Raising a lower bound with batches of operators: 6 electrons in 5 orbitals of isopropylamine with its C2–C3 bond stretched to 2.20 Å

Isopropylamine (C₃H₉N, SMILES CC(C)N, with its heavy atoms numbered from the left), with its C2–C3 bond stretched from 1.53 to 2.20 Å. Bond lengths in Å: C2–H8 1.10. We keep 6 electrons in 5 delocalized RHF/6-31G orbitals, named by their main parts, and freeze the other 28. Filled in the mean field: 1 = σ(C2–H8), 2 = sp(N) − σ(C2–C3), 3 = sp(N) + σ(C2–C3). Empty: 4 = σ*(C2–C3), 5 = σ*(C2–H8).

Let a_p and b_p remove an up and a down electron from orbital p, and E_pq = a_p†a_q + b_p†b_q. Then H = Σ h_pq E_pq + ½ Σ (pq|rs) (E_pq E_rs − δ_qr E_ps) is defined by these rounded integrals, with h_pq = h_qp and (pq|rs) = (qp|rs) = (rs|pq). Any others are set to zero. That can drop small repulsion integrals, apart from their mean field, which we add to h. With that and the rounding, this H is only a model of the active space. Energies are in millihartree.
h11 = −2597, h22 = −2228, h33 = −1965, h44 = −1820, h55 = −1691, h12 = −3, h13 = 53, h14 = −97, h15 = −187, h23 = −15, h24 = 172, h25 = −16, h34 = −252, h35 = 36, h45 = −13
(11|11) = 669, (11|22) = 312, (11|33) = 325, (11|44) = 399, (11|55) = 621, (22|22) = 507, (22|33) = 370, (22|44) = 328, (22|55) = 312, (33|33) = 392, (33|44) = 406, (33|55) = 314, (44|44) = 507, (44|55) = 387, (55|55) = 634
(12|12) = 14, (13|13) = 31, (14|14) = 33, (15|15) = 145, (23|23) = 144, (24|24) = 55, (25|25) = 10, (34|34) = 114, (35|35) = 19, (45|45) = 23
(11|12) = 9, (11|13) = −62, (11|14) = 27, (11|15) = 19, (11|23) = −50, (11|24) = −79, (11|25) = −5, (11|34) = 85, (11|35) = 17, (11|45) = 34, (22|12) = 8, (22|13) = 4, (22|14) = 15, (22|15) = 44, (22|23) = 118, (22|24) = 10, (22|34) = 74, (22|35) = −24, (22|45) = −14, (33|12) = −14, (33|13) = 23, (33|14) = 11, (33|15) = 40, (33|23) = −20, (33|24) = 4, (33|25) = 4, (33|34) = −12, (33|35) = −11, (33|45) = −9, (44|12) = −27, (44|13) = 26, (44|14) = 33, (44|15) = 83, (44|23) = −96, (44|24) = −43, (44|25) = 12, (44|34) = −5, (44|35) = −15, (44|45) = −6, (55|12) = 16, (55|13) = −66, (55|14) = 13, (55|23) = −42, (55|24) = −81, (55|25) = 2, (55|34) = 92, (55|35) = 12, (55|45) = 21
(12|13) = −17, (12|14) = −15, (12|15) = −13, (12|23) = 22, (12|24) = 4, (12|25) = 2, (12|34) = 10, (12|45) = −6, (13|14) = 15, (13|15) = 20, (13|23) = −14, (13|24) = 9, (13|34) = −21, (13|35) = −3, (14|15) = 31, (14|23) = −8, (14|24) = −20, (14|25) = −3, (14|34) = 24, (14|45) = 14, (15|23) = −15, (15|24) = −27, (15|25) = 17, (15|34) = 24, (15|35) = −39, (15|45) = −15, (23|24) = 38, (23|25) = −11, (23|34) = 46, (23|35) = −6, (23|45) = −2, (24|25) = −9, (24|34) = −52, (24|35) = 6, (25|34) = 5, (25|35) = −11, (25|45) = −12, (34|35) = −12, (35|45) = 16

E₀ is the lowest energy of this finite-basis H for N↑ = 3 up and N↓ = 3 down electrons. Write u_p = a_p†a_p and d_p = b_p†b_p for the occupations. ⟨H⟩ is linear in the moments, the expectation values of normal-ordered products, which make up the reduced density matrices (RDMs). As H is real, we can take the state to be real, so that a product and its adjoint have the same moment. We also average every state over exchanging up and down, so that ⟨d1⟩ = ⟨u1⟩ and so on. Minimizing ⟨H⟩ over all values of the moments that meet a chosen set of necessary conditions is a semidefinite program, and gives a lower bound (the variational 2-RDM method, or bootstrap).

The N-representability conditions that we impose are:
- Sum rules: ⟨(N↑ − 3)X⟩ = ⟨(N↓ − 3)X⟩ = 0, where X is 1, a_p†a_q or b_p†b_q.
- The square O†O has ⟨O†O⟩ ≥ 0 for every real combination O of the operators in a chosen basis, so that their moment matrix ⟨A†B⟩ is positive semidefinite. It has a block for each way of changing N↑ and N↓, up to exchanging them: a†a (with b†b and 1), a†b, aa, ba, a†a†, a†b†, a and a†. Complete blocks give the P (pair), Q (hole pair) and G (particle–hole) conditions.

For a cubic operator O, the three-body terms cancel in the anticommutator {O†, O} = O†O + OO†, which we take as its square. So ⟨{O†, O}⟩ ≥ 0 is one more condition on the same moments (Erdahl). Cubic operators in the basis get blocks of their own, with entries ⟨{A†, B}⟩. The blocks are a†aa (with b†ba) and b†aa, which if complete give the T2 condition, and aaa and baa, which give T1.

This H is small enough to diagonalize, so we do that first. To make a trial state, we take the main kets of the exact lowest state, and optimize and round their amplitudes. This trial state, which we don't normalize, gives an upper bound. In its kets, pq creates the singlet pair a_p†b_q† + a_q†b_p†, and pp creates a_p†b_p†.
ψ = 1000|11 22 33⟩ − 167|11 22 44⟩ − 81|22 33 55⟩ − 75|11 23 44⟩ − 50|11 33 44⟩ + 29|13 22 44⟩ − 27|13 22 55⟩ − 21|22 33 45⟩ − 20|22 33 44⟩ − 19|12 33 44⟩ + 16|22 44 55⟩ + 15|11 22 34⟩ + 15|15 24 33⟩ + 12|11 22 45⟩ − 11|11 22 55⟩ + 10|12 33 55⟩ + 8|23 44 55⟩ − 7|15 22 34⟩ − 6|11 23 55⟩ + 6|15 22 44⟩ + 5|11 23 45⟩ − 5|11 24 33⟩ + 5|11 33 45⟩ − 5|11 33 55⟩ + 5|13 22 45⟩ + 5|14 25 33⟩ + 5|33 44 55⟩ − 4|11 22 35⟩ − 4|15 22 33⟩ + 2|14 22 55⟩ − 2|22 34 55⟩ + 2|22 35 44⟩ + |14 23 55⟩
Its energy is U ≈ −8413.087, and its correlation energy, counted from its first ket, is 51. The orbitals hold 1.98, 1.98, 1.93, 0.09 and 0.02 electrons. By the gap we mean U minus the lower bound, and by a gain or loss a rise or fall of the lower bound. We also use E₀ to judge our progress and decide when to stop.

We start with every linear and quadratic operator in the basis. The bound is then −8414.387.

For a large molecule, one solve for each operator is too slow, so here we add batches of up to 5. A candidate is an operator or small group that would give its block a negative eigenvalue at the minimizer, and its square is that of the lowest eigenvector. In each round we shortlist up to 80 candidates, by cheap estimates that use ψ. Choices are made before rounding, and ties or very near ties are broken arbitrarily. Gains, losses and computed bounds follow from the rounded gaps, so a very small gain or loss shows as zero. Moments, matrix entries, weights and other diagnostics are each rounded from unrounded values, so they can disagree in the last digits, or show as zero when small. Numbers are computed in floating point unless they are called proved. Proved bounds are rounded outwards, and the windows between them come from the printed numbers, as do percentages. By the minimizer we mean the optimal moments, taken near their analytic centre if they aren't unique.

If a square averages to −v at the minimizer, forcing it up to zero should raise the bound by about kv²/2, where k is its stiffness. A new operator often gains more than that, since it allows other squares too. One extra solve gives the stiffness of every square: 1/k = gᵀ(∇²Φ)⁻¹g, where g is the gradient of that average with respect to the independent moments, and Φ = −μ Σ log det is the interior-point solver's barrier, summed over the blocks and scalar inequalities, at the central path's point with μ = gap/200.

Candidates can overlap, if they push the minimizer the same way. With C_ij = g_iᵀ(∇²Φ)⁻¹g_j, the overlap of two is C_ij/√(C_ii C_jj), and a batch's joint estimate is the maximum of w·v − wᵀCw/2 over weights w ≥ 0. We fill batches in several ways: by violation per operator, by estimate per operator, by whatever adds most to the joint estimate per operator, and by estimate within each of the two most promising blocks, if that gives a full batch that is new. We then solve again for each batch and keep the best. The gains of single candidates and pairs are shown only for comparison, and the pairs are mostly those with the lowest and highest overlaps.

The dual solution is a certificate: it writes ⟨H⟩ as the bound plus nonnegative terms, such as weighted squares. A term's slack is its value in ψ, so the slacks add up to the gap and show where the bound, or ψ, falls short. In a tight certificate, an operator's square can therefore have a large weight only if the operator nearly annihilates ψ. A certificate's split into squares isn't unique, so squares that we quote in different places can come from different splits.

Round 1. The gap is 1.300.
Slack in each block or other part of the certificate, leaving out any that rounds to zero: a†a 0.79, a†b 0.22, ba 0.08, a†a† 0.07, a†b† 0.14.
The candidates in any of the batches:
add | lowest eigenvector of the enlarged matrix | eigenvalue −v | eigenvector's square in ψ | k | kv²/2 | gain
b1†a5a1, b1†a4a2, b1†a4a3, b3†a4a1 | 0.6 b1†a4a3 − 0.6 b1†a5a1 − 0.4 b1†a4a2 + 0.2 b3†a4a1 | −0.00088 | 0.00042 | 570000 | 0.22 | 0.257
The batches:
filled by | candidates | sum of estimates | joint estimate | gain
most violated | b1†a5a1, b1†a4a2, b1†a4a3, b3†a4a1 | 0.22 | 0.22 | 0.257
highest estimates | b1†a5a1, b1†a4a2, b1†a4a3, b3†a4a1 | 0.22 | 0.22 | 0.257
best joint estimate | b1†a5a1, b1†a4a2, b1†a4a3, b3†a4a1 | 0.22 | 0.22 | 0.257
We keep b1†a5a1, b1†a4a2, b1†a4a3 and b3†a4a1. The new certificate has b3†a4a1 in the square of b1†a5a1 − 0.97 b1†a4a3 + 0.61 b1†a4a2 − 0.22 b3†a4a1, with weight 227.

Round 2. The gap is 1.043.
The candidates in any of the batches:
add | eigenvector | −v | in ψ | k | kv²/2 | gain
b1†a5a3 | 0.9 b1†a5a1 − 0.3 b1†a4a3 + 0.2 b1†a4a2 − 0.2 b1†a5a3 + … | −0.00031 | 0.00025 | 810000 | 0.039 | 0.064
b2†a4a1 | 0.7 b1†a5a1 − 0.6 b1†a4a3 + 0.4 b1†a4a2 + 0.1 b2†a4a1 + … | −0.00017 | 0.00026 | 4300000 | 0.062 | 0.072
b2†a5a1 | 0.7 b1†a5a1 − 0.6 b1†a4a3 + 0.4 b1†a4a2 − 0.3 b2†a5a1 + … | −0.00014 | 0.00025 | 3900000 | 0.038 | 0.057
b2†a5a2 | 0.7 b1†a5a1 − 0.6 b1†a4a3 + 0.4 b1†a4a2 + 0.08 b2†a5a2 + … | −0.000040 | 0.00029 | 21000000 | 0.017 | 0.020
b4†a5a4 | 0.7 b4†a5a4 − 0.5 b1†a5a1 + 0.4 b1†a4a3 − 0.3 b1†a4a2 + … | −0.00048 | 0.00022 | 370000 | 0.043 | 0.051
b5†a3a2 | 0.7 b1†a4a3 − 0.6 b1†a5a1 − 0.4 b1†a4a2 − 0.005 b5†a3a2 + … | −0.000024 | 0.00026 | 23000000 | 0.007 | 0.011
b5†a5a4 | 0.8 b5†a5a4 + 0.5 b1†a5a1 − 0.2 b1†a4a3 + 0.09 b1†a4a2 + … | −0.00024 | 0.00014 | 510000 | 0.015 | 0.025
Some pairs of them:
one | other | overlap | gain from both
b1†a5a3 | b2†a4a1 | −0.17 | 0.150
b2†a4a1 | b2†a5a1 | 0.46 | 0.081
b2†a5a1 | b5†a3a2 | 0.20 | 0.067
b2†a5a2 | b5†a3a2 | 0.60 | 0.033
The batches:
filled by | candidates | sum of estimates | joint estimate | gain
most violated | b4†a5a4; b1†a5a3; b5†a5a4; b2†a4a1; b2†a5a1 | 0.197 | 0.17 | 0.217
highest estimates | b2†a4a1; b4†a5a4; b1†a5a3; b2†a5a1; b2†a5a2 | 0.199 | 0.16 | 0.203
best joint estimate | b2†a4a1; b1†a5a3; b4†a5a4; b5†a5a4; b5†a3a2 | 0.166 | 0.17 | 0.218
We keep b1†a5a3, b2†a4a1, b4†a5a4, b5†a3a2 and b5†a5a4. The new certificate has b5†a3a2 in the square of b1†a5a1 − 0.8 b1†a4a3 + 0.5 b1†a4a2 + 0.005 b5†a3a2 + …, with weight 315.

Round 3. The gap is 0.825.
The candidates in any of the batches:
add | eigenvector | −v | in ψ | k | kv²/2 | gain
b1†a4a1 | 0.7 b1†a4a1 − 0.5 b5†a5a4 − 0.3 b1†a4a2 − 0.3 b1†a5a1 + … | −0.00025 | 0.00011 | 380000 | 0.012 | 0.019
b1†a5a4 | 0.6 b1†a4a3 + 0.5 b5†a5a4 − 0.5 b1†a5a1 + 0.007 b1†a5a4 + … | −0.000051 | 0.00012 | 3500000 | 0.005 | 0.012
b4†a3a1 | 0.8 b1†a5a1 − 0.4 b1†a4a3 + 0.3 b1†a4a2 + 0.017 b4†a3a1 + … | −0.000054 | 0.00014 | 4200000 | 0.006 | 0.015
b4†a4a1 | 0.7 b5†a5a4 − 0.5 b4†a4a1 + 0.4 b1†a4a3 − 0.2 b4†a5a4 + … | −0.00029 | 0.00017 | 310000 | 0.013 | 0.022
b4†a4a3 | 0.6 b1†a5a1 − 0.6 b1†a4a3 + 0.4 b1†a4a2 + 0.2 b4†a4a3 + … | −0.000023 | 0.00013 | 2900000 | 0.001 | 0.004
b5†a4a1 | 0.6 b5†a5a4 + 0.5 b1†a4a3 − 0.4 b1†a4a2 − 0.05 b5†a4a1 + … | −0.00011 | 0.00010 | 1800000 | 0.011 | 0.029
b5†a4a1, b5†a5a3 | 0.7 b5†a5a4 − 0.6 b5†a5a3 − 0.2 b4†a5a4 − 0.1 b1†a4a2 + … | −0.00023 | 0.00034 | 130000 | 0.003 | 0.032
b5†a5a1 | 0.6 b5†a5a4 + 0.5 b5†a5a1 − 0.4 b1†a5a1 − 0.3 b4†a5a4 + … | −0.00019 | 0.00018 | 220000 | 0.004 | 0.012
Some pairs of them:
one | other | overlap | gain from both
b1†a4a1 | b4†a3a1 | −0.18 | 0.049
b1†a5a4 | b5†a4a1 | 0.70 | 0.031
b4†a4a1 | b5†a5a1 | 0.34 | 0.026
The batches:
filled by | candidates | sum of estimates | joint estimate | gain
most violated | b4†a4a1; b1†a4a1; b5†a5a1; b5†a4a1, b5†a5a3 | 0.032 | 0.031 | 0.078
highest estimates | b4†a4a1; b5†a4a1; b1†a4a1; b4†a3a1; b1†a5a4 | 0.047 | 0.044 | 0.102
best joint estimate | b4†a4a1; b1†a4a1; b4†a3a1; b5†a4a1; b4†a4a3 | 0.043 | 0.045 | 0.119
We keep b1†a4a1, b4†a3a1, b4†a4a1, b4†a4a3 and b5†a4a1. To see why b3†a4a1 and b4†a3a1 go together, note that b3†a4a1|11 22 44⟩ = −b4†a3a1|11 22 33⟩. These kets have amplitudes −167 and 1000 in ψ, so they cancel in b3†a4a1 − 0.17 b4†a3a1. Its square averages to 0.012 in ψ, against 0.039 for b3†a4a1 alone.

Round 4. The gap is 0.706.
Terms with most slack, taking at most one from each block: the square of u5 + d5 + 0.93 u1 − 1.82 + … with weight 126 has 0.16; the square of b1†a5a1 − 0.72 b1†a4a3 + 0.49 b1†a4a2 − 0.18 b3†a4a1 + … with weight 369 has 0.06; the square of a3†a4† + 0.94 a1†a5† − 0.69 a2†a4† + 0.56 a1†a4† + … with weight 262 has 0.037.
The candidates in any of the batches:
add | eigenvector | −v | in ψ | k | kv²/2 | gain
b3†a5a4 | 0.9 b4†a5a4 + 0.2 b1†a5a1 − 0.1 b5†a5a4 − 0.013 b3†a5a4 + … | −0.000095 | 0.000060 | 1200000 | 0.005 | 0.007
b4†a2a1 | 0.6 b1†a4a1 + 0.6 b1†a5a1 − 0.3 b3†a4a1 − 0.016 b4†a2a1 + … | −0.00010 | 0.00011 | 2900000 | 0.015 | 0.024
b4†a5a1 | 0.6 b4†a4a1 + 0.5 b4†a5a1 − 0.4 b1†a4a1 − 0.3 b5†a5a4 + … | −0.00051 | 0.00014 | 210000 | 0.027 | 0.036
b4†a4a2 | 0.5 b4†a4a1 − 0.5 b4†a4a2 + 0.4 b4†a4a3 − 0.3 b1†a4a1 + … | −0.00023 | 0.00014 | 490000 | 0.013 | 0.020
b4†a5a2 | 0.8 b4†a4a1 − 0.3 b1†a5a1 − 0.3 b1†a4a3 − 0.2 b4†a5a2 + … | −0.00022 | 0.00030 | 530000 | 0.013 | 0.016
b4†a5a3 | 0.6 b4†a4a1 − 0.5 b4†a5a4 − 0.4 b1†a5a1 + 0.1 b4†a5a3 + … | −0.00021 | 0.00025 | 460000 | 0.010 | 0.011
b5†a2a1 | 0.9 b1†a4a1 − 0.3 b4†a5a4 − 0.2 b3†a4a1 + 0.019 b5†a2a1 + … | −0.00017 | 0.00017 | 1400000 | 0.020 | 0.030
b5†a3a1 | 0.7 b1†a5a1 + 0.4 b1†a4a3 + 0.4 b5†a5a4 + 0.015 b5†a3a1 + … | −0.00012 | 0.00013 | 1600000 | 0.012 | 0.014
b5†a5a1 | 0.7 b4†a5a4 − 0.6 b5†a5a1 + 0.3 b1†a5a1 + 0.1 b5†a5a4 + … | −0.00020 | 0.00015 | 640000 | 0.013 | 0.015
Some pairs of them:
one | other | overlap | gain from both
b3†a5a4 | b5†a2a1 | −0.12 | 0.049
b4†a5a1 | b4†a4a2 | 0.18 | 0.054
b4†a5a2 | b4†a5a3 | 0.56 | 0.039
b4†a5a3 | b5†a5a1 | 0.64 | 0.020
The batches:
filled by | candidates | sum of estimates | joint estimate | gain
most violated | b4†a5a1; b4†a4a2; b4†a5a2; b4†a5a3; b5†a5a1 | 0.076 | 0.036 | 0.085
highest estimates | b4†a5a1; b5†a2a1; b4†a2a1; b4†a5a2; b5†a5a1 | 0.088 | 0.057 | 0.124
best joint estimate | b4†a5a1; b5†a2a1; b5†a3a1; b4†a4a2; b3†a5a4 | 0.077 | 0.063 | 0.123
We keep b4†a2a1, b4†a5a1, b4†a5a2, b5†a2a1 and b5†a5a1.

Round 5. The gap is 0.582.
Slack by part: a†a 0.29, a†b 0.05, ba 0.02, a†a† 0.04, a†b† 0.07, b†aa 0.11.
The candidates in any of the batches:
add | eigenvector | −v | in ψ | k | kv²/2 | gain
b1†a5a2 | 0.5 b1†a4a3 + 0.5 b1†a5a1 + 0.4 b5†a5a4 − 0.3 b1†a5a2 + … | −0.00010 | 0.000051 | 2600000 | 0.013 | 0.022
b1†a5a4 | 0.6 b5†a5a1 − 0.5 b4†a4a1 − 0.4 b4†a5a4 − 0.017 b1†a5a4 + … | −0.00014 | 0.00016 | 890000 | 0.009 | 0.013
b2†a5a3, b3†a5a2, b3†a5a3 | 0.6 b3†a5a3 − 0.4 b3†a5a2 − 0.4 b2†a5a3 + 0.4 b1†a5a1 + … | −0.00034 | 0.00010 | 300000 | 0.017 | 0.036
b3†a5a4 | 0.8 b4†a5a4 + 0.4 b4†a4a1 − 0.4 b5†a5a4 − 0.017 b3†a5a4 + … | −0.00017 | 0.000041 | 2100000 | 0.030 | 0.030
b4†a5a3 | 0.7 b4†a5a4 − 0.5 b5†a5a4 + 0.4 b4†a5a1 − 0.1 b4†a5a3 + … | −0.00021 | 0.000084 | 560000 | 0.012 | 0.022
b5†a3a1 | 0.6 b1†a5a1 + 0.4 b1†a4a3 − 0.4 b1†a4a1 + 0.017 b5†a3a1 + … | −0.00013 | 0.000079 | 1900000 | 0.016 | 0.026
b5†a5a3 | 0.6 b5†a5a4 − 0.5 b5†a5a3 + 0.3 b1†a4a3 − 0.3 b4†a5a4 + … | −0.00011 | 0.00013 | 130000 | 0.001 | 0.002
Some pairs of them:
one | other | overlap | gain from both
b1†a5a2 | b5†a3a1 | 0.67 | 0.050
b2†a5a3, b3†a5a2, b3†a5a3 | b3†a5a4 | −0.13 | 0.095
b3†a5a4 | b4†a5a3 | 0.54 | 0.045
b4†a5a3 | b5†a3a1 | 0.11 | 0.043
The batches:
filled by | candidates | sum of estimates | joint estimate | gain
most violated | b4†a5a3; b3†a5a4; b1†a5a4; b5†a3a1; b5†a5a3 | 0.068 | 0.048 | 0.092
highest estimates | b3†a5a4; b5†a3a1; b1†a5a2; b4†a5a3; b1†a5a4 | 0.080 | 0.048 | 0.104
best joint estimate | b3†a5a4; b5†a3a1; b2†a5a3, b3†a5a2, b3†a5a3 | 0.063 | 0.073 | 0.112
We keep b2†a5a3, b3†a5a2, b3†a5a3, b3†a5a4 and b5†a3a1.

Round 6. The gap is 0.470.
Terms with most slack: the square of u5 + d5 + 0.93 u1 − 1.94 + … with weight 99 has 0.11; the square of a1†b2† + a2†b1† − 0.86 a1†b3† − 0.86 a3†b1† + … with weight 16 has 0.032; the square of b1†a5a1 − 0.54 b1†a4a3 − 0.48 b1†a4a1 + 0.41 b1†a4a2 + … with weight 281 has 0.031.
The candidates in any of the batches:
add | eigenvector | −v | in ψ | k | kv²/2 | gain
b1†a5a2 | 0.7 b1†a5a2 − 0.5 b1†a4a1 − 0.3 b5†a5a4 + 0.2 b1†a5a3 + … | −0.00014 | 0.000067 | 2400000 | 0.024 | 0.037
b2†a5a1, b3†a5a1, b4†a5a3 | 0.7 b3†a5a1 − 0.4 b4†a5a1 − 0.3 b2†a5a1 − 0.2 b3†a5a2 + … | −0.00042 | 0.000056 | 650000 | 0.057 | 0.123
b2†a5a4 | 0.7 b4†a5a4 − 0.4 b3†a5a3 + 0.4 b3†a5a2 + 0.011 b2†a5a4 + … | −0.000074 | 0.000033 | 5200000 | 0.014 | 0.016
b3†a5a1 | 0.8 b3†a5a1 − 0.3 b4†a5a4 + 0.2 b3†a4a1 + 0.2 b1†a4a1 + … | −0.00024 | 0.000087 | 430000 | 0.012 | 0.020
b4†a4a2 | 0.4 b4†a4a3 − 0.4 b4†a4a2 + 0.4 b4†a5a4 − 0.4 b1†a4a3 + … | −0.00016 | 0.000072 | 440000 | 0.006 | 0.018
b4†a5a3 | 0.5 b4†a5a1 + 0.4 b1†a5a1 − 0.3 b5†a5a4 − 0.2 b4†a5a3 + … | −0.00017 | 0.00022 | 540000 | 0.008 | 0.014
b5†a5a3 | 0.6 b5†a5a4 − 0.5 b5†a5a3 − 0.3 b4†a5a4 − 0.3 b4†a4a3 + … | −0.00020 | 0.00010 | 170000 | 0.003 | 0.008
Some pairs of them:
one | other | overlap | gain from both
b1†a5a2 | b2†a5a4 | −0.08 | 0.057
b2†a5a1, b3†a5a1, b4†a5a3 | b5†a5a3 | 0.37 | 0.133
b3†a5a1 | b4†a4a2 | 0.18 | 0.037
b3†a5a1 | b5†a5a3 | 0.20 | 0.025
The batches:
filled by | candidates | sum of estimates | joint estimate | gain
most violated | b3†a5a1; b5†a5a3; b4†a5a3; b4†a4a2; b1†a5a2 | 0.053 | 0.042 | 0.127
highest estimates | b1†a5a2; b2†a5a1, b3†a5a1, b4†a5a3; b2†a5a4 | 0.095 | 0.094 | 0.222
best joint estimate | b1†a5a2; b2†a5a1, b3†a5a1, b4†a5a3; b2†a5a4 | 0.095 | 0.094 | 0.222
We keep b1†a5a2, b2†a5a1, b2†a5a4, b3†a5a1 and b4†a5a3.

Round 7. The gap is 0.248.
Terms with most slack: the square of a1†a5 + b1†b5 − 0.38 a2†a4 − 0.38 b2†b4 + … with weight 327 has 0.06; the square of b1†a5a2 − 0.83 b5†a5a4 − 0.81 b3†a5a1 + 0.49 b2†a5a1 + … with weight 200 has 0.037.
The candidates in any of the batches:
add | eigenvector | −v | in ψ | k | kv²/2 | gain
b1†a5a4 | 0.7 b5†a5a1 − 0.5 b4†a4a1 − 0.2 b4†a5a3 − 0.017 b1†a5a4 + … | −0.00016 | 0.000026 | 1800000 | 0.023 | 0.024
b2†a2a1, b2†a3a1, b2†a5a2 | 0.6 b2†a5a2 + 0.4 b2†a5a3 − 0.3 b2†a3a1 − 0.3 b1†a5a2 + … | −0.00014 | 0.000070 | 2100000 | 0.021 | 0.038
b2†a4a2 | 0.6 b1†a5a2 + 0.6 b1†a4a3 + 0.3 b2†a4a2 + 0.2 b1†a5a1 + … | −0.00011 | 0.000073 | 2700000 | 0.016 | 0.028
b3†a4a2 | 0.6 b1†a4a3 + 0.5 b1†a5a2 + 0.3 b1†a5a1 − 0.1 b3†a4a2 + … | −0.00010 | 0.000069 | 3500000 | 0.018 | 0.028
b3†a4a3 | 0.6 b1†a4a3 + 0.6 b1†a5a2 + 0.3 b1†a5a1 − 0.3 b3†a4a3 + … | −0.00010 | 0.000068 | 3500000 | 0.018 | 0.027
b4†a3a2 | 0.6 b1†a4a3 + 0.5 b1†a5a2 + 0.3 b1†a5a1 − 0.021 b4†a3a2 + … | −0.00010 | 0.000069 | 3300000 | 0.017 | 0.029
b4†a4a2 | 0.5 b4†a5a4 + 0.5 b4†a4a3 − 0.4 b4†a4a2 + 0.3 b5†a5a1 + … | −0.00012 | 0.000036 | 680000 | 0.005 | 0.015
b5†a5a2 | 0.4 b5†a5a1 + 0.4 b4†a5a1 + 0.4 b4†a4a3 + 0.3 b5†a5a2 + … | −0.00011 | 0.000060 | 2600000 | 0.016 | 0.018
Some pairs of them:
one | other | overlap | gain from both
b3†a4a2 | b3†a4a3 | 0.92 | 0.033
b3†a4a2 | b4†a3a2 | 0.98 | 0.034
b3†a4a3 | b5†a5a2 | 0.21 | 0.041
b4†a3a2 | b4†a4a2 | −0.01 | 0.041
The batches:
filled by | candidates | sum of estimates | joint estimate | gain
most violated | b1†a5a4; b4†a4a2; b2†a4a2; b5†a5a2; b4†a3a2 | 0.077 | 0.045 | 0.079
highest estimates | b1†a5a4; b4†a3a2; b2†a4a2; b3†a4a3; b3†a4a2 | 0.092 | 0.040 | 0.076
best joint estimate | b1†a5a4; b4†a3a2; b2†a2a1, b2†a3a1, b2†a5a2 | 0.061 | 0.051 | 0.075
We keep b1†a5a4, b2†a4a2, b4†a3a2, b4†a4a2 and b5†a5a2. Note that b2†a4a2|11 23 44⟩ = b4†a3a2|11 22 33⟩. These kets have amplitudes −75 and 1000 in ψ, so they cancel in b2†a4a2 + 0.075 b4†a3a2. Its square averages to 0.00058 in ψ, against 0.0060 for b2†a4a2 alone.

Round 8. The gap is 0.169.
The candidates in any of the batches:
add | eigenvector | −v | in ψ | k | kv²/2 | gain
b1†a3a1 | 0.4 b3†a5a2 − 0.4 b3†a5a3 − 0.3 b1†a5a1 − 0.2 b1†a3a1 + … | −0.000031 | 0.000023 | 5400000 | 0.003 | 0.006
b2†a2a1 | 0.5 b3†a5a2 − 0.4 b1†a5a2 − 0.3 b1†a5a1 + 0.09 b2†a2a1 + … | −0.000029 | 0.000019 | 7400000 | 0.003 | 0.008
b2†a3a1, b3†a2a1, b3†a3a1 | 0.6 b5†a5a1 − 0.5 b3†a3a1 + 0.3 b3†a2a1 + 0.3 b2†a3a1 + … | −0.00014 | 0.000014 | 350000 | 0.003 | 0.016
b2†a5a2 | 0.7 b2†a5a2 − 0.4 b5†a5a1 − 0.4 b4†a5a4 + 0.2 b2†a5a3 + … | −0.000041 | 0.000022 | 2600000 | 0.002 | 0.006
b3†a2a1 | 0.4 b3†a5a2 − 0.4 b1†a5a2 − 0.4 b4†a5a1 − 0.03 b3†a2a1 + … | −0.000023 | 0.000018 | 11000000 | 0.003 | 0.007
b3†a3a1 | 0.5 b3†a5a2 − 0.4 b1†a5a2 + 0.4 b5†a5a1 − 0.09 b3†a3a1 + … | −0.000031 | 0.000022 | 6000000 | 0.003 | 0.008
b3†a4a2 | 0.7 b3†a4a2 − 0.3 b5†a5a4 − 0.3 b2†a5a1 + 0.3 b4†a5a4 + … | −0.000042 | 0.000038 | 2100000 | 0.002 | 0.004
b3†a4a3 | 0.7 b3†a4a3 + 0.6 b5†a5a4 + 0.3 b3†a4a1 − 0.2 b1†a5a2 + … | −0.00012 | 0.000013 | 320000 | 0.002 | 0.006
b5†a5a3 | 0.7 b1†a5a1 − 0.5 b5†a5a3 − 0.2 b3†a5a1 + 0.2 b5†a5a1 + … | −0.000059 | 0.000042 | 1400000 | 0.002 | 0.006
Some pairs of them:
one | other | overlap | gain from both
b1†a3a1 | b3†a4a3 | −0.05 | 0.011
b2†a2a1 | b3†a2a1 | 0.97 | 0.012
b3†a2a1 | b3†a3a1 | 0.83 | 0.012
b3†a4a2 | b5†a5a3 | −0.02 | 0.009
The batches:
filled by | candidates | sum of estimates | joint estimate | gain
most violated | b3†a4a3; b5†a5a3; b2†a3a1, b3†a2a1, b3†a3a1 | 0.007 | 0.006 | 0.025
highest estimates | b2†a2a1; b3†a2a1; b3†a3a1; b1†a3a1; b3†a4a3 | 0.014 | 0.007 | 0.022
best joint estimate | b2†a2a1; b3†a4a3; b5†a5a3; b2†a5a2; b3†a4a2 | 0.011 | 0.011 | 0.024
We keep b2†a3a1, b3†a2a1, b3†a3a1, b3†a4a3 and b5†a5a3. The new certificate has b3†a2a1 in the square of b4†a5a1 − 0.43 b3†a3a1 + 0.39 b2†a3a1 + 0.32 b3†a2a1 + …, with weight 163, and its cross terms with b3†a2a1 supply −44 of the coefficient −132 of ⟨u1a2†a3⟩ in ⟨H⟩.

With 39 operators added, the bound is −8413.231 and the gap is 0.144. We stop here to keep the program small.

To judge what completing one block would gain, we can add up kv²/2 over the negative eigenvectors that it would have at the last minimizer:
block | lowest eigenvalue | Σ kv²/2 | gain
a†aa | −0.00041 | 0.18 | 0.111
b†aa | −0.000062 | 0.018 | 0.029
aaa | 0 | 0 | 0.000
baa | −0.000070 | 0.018 | 0.026
Completing every cubic block would leave a gap of 0.033.

The sum-of-squares certificate for the conditions that we chose, rounded to rational numbers and verified in exact arithmetic, proves E₀ ≥ −8413.232. These are some of its main squares:
weight | operator | slack
446 | b4†a5a1 − 0.44 b1†a4a3 − 0.3 b3†a5a1 − 0.28 b4†a5a3 + … | 0.006
418 | b1†a4a1 − 0.61 b1†a5a2 + 0.28 b3†a5a1 − 0.24 b4†a5a4 + … | 0.012
360 | b1†a5a1 + 0.39 b5†a5a1 − 0.37 b2†a4a2 − 0.28 b5†a5a4 + … | 0.006
300 | b4†a5a4 − 0.36 b5†a5a4 − 0.31 b3†a5a3 + 0.22 b2†a5a3 + … | 0.004
235 | b5†a5a4 + 0.44 b3†a5a3 − 0.4 b1†a5a2 − 0.34 b1†a4a3 + … | 0.006
167 | b1†a4a3 − 0.77 b3†a5a1 + 0.58 b2†a5a1 + 0.42 b1†a5a2 + … | 0.004
Since b1†a5a2 takes an electron from the nearly empty σ*(C2–H8), and its adjoint puts an electron into the nearly full sp(N) − σ(C2–C3), both nearly annihilate ψ, and its square averages to only 0.015 there.
Since b1†a4a3 puts an electron into the nearly full σ(C2–H8), and its adjoint puts an electron into the nearly full sp(N) + σ(C2–C3), both nearly annihilate ψ, and its square averages to only 0.0018 there.

With the trial state, we have proved −8413.232 ≤ E₀ ≤ −8413.086, a window of 0.146, or 0.29% of ψ's correlation energy. Our earlier diagonalization gave E₀ ≈ −8413.117, so the lower bound is off by 0.115 and the upper by 0.031.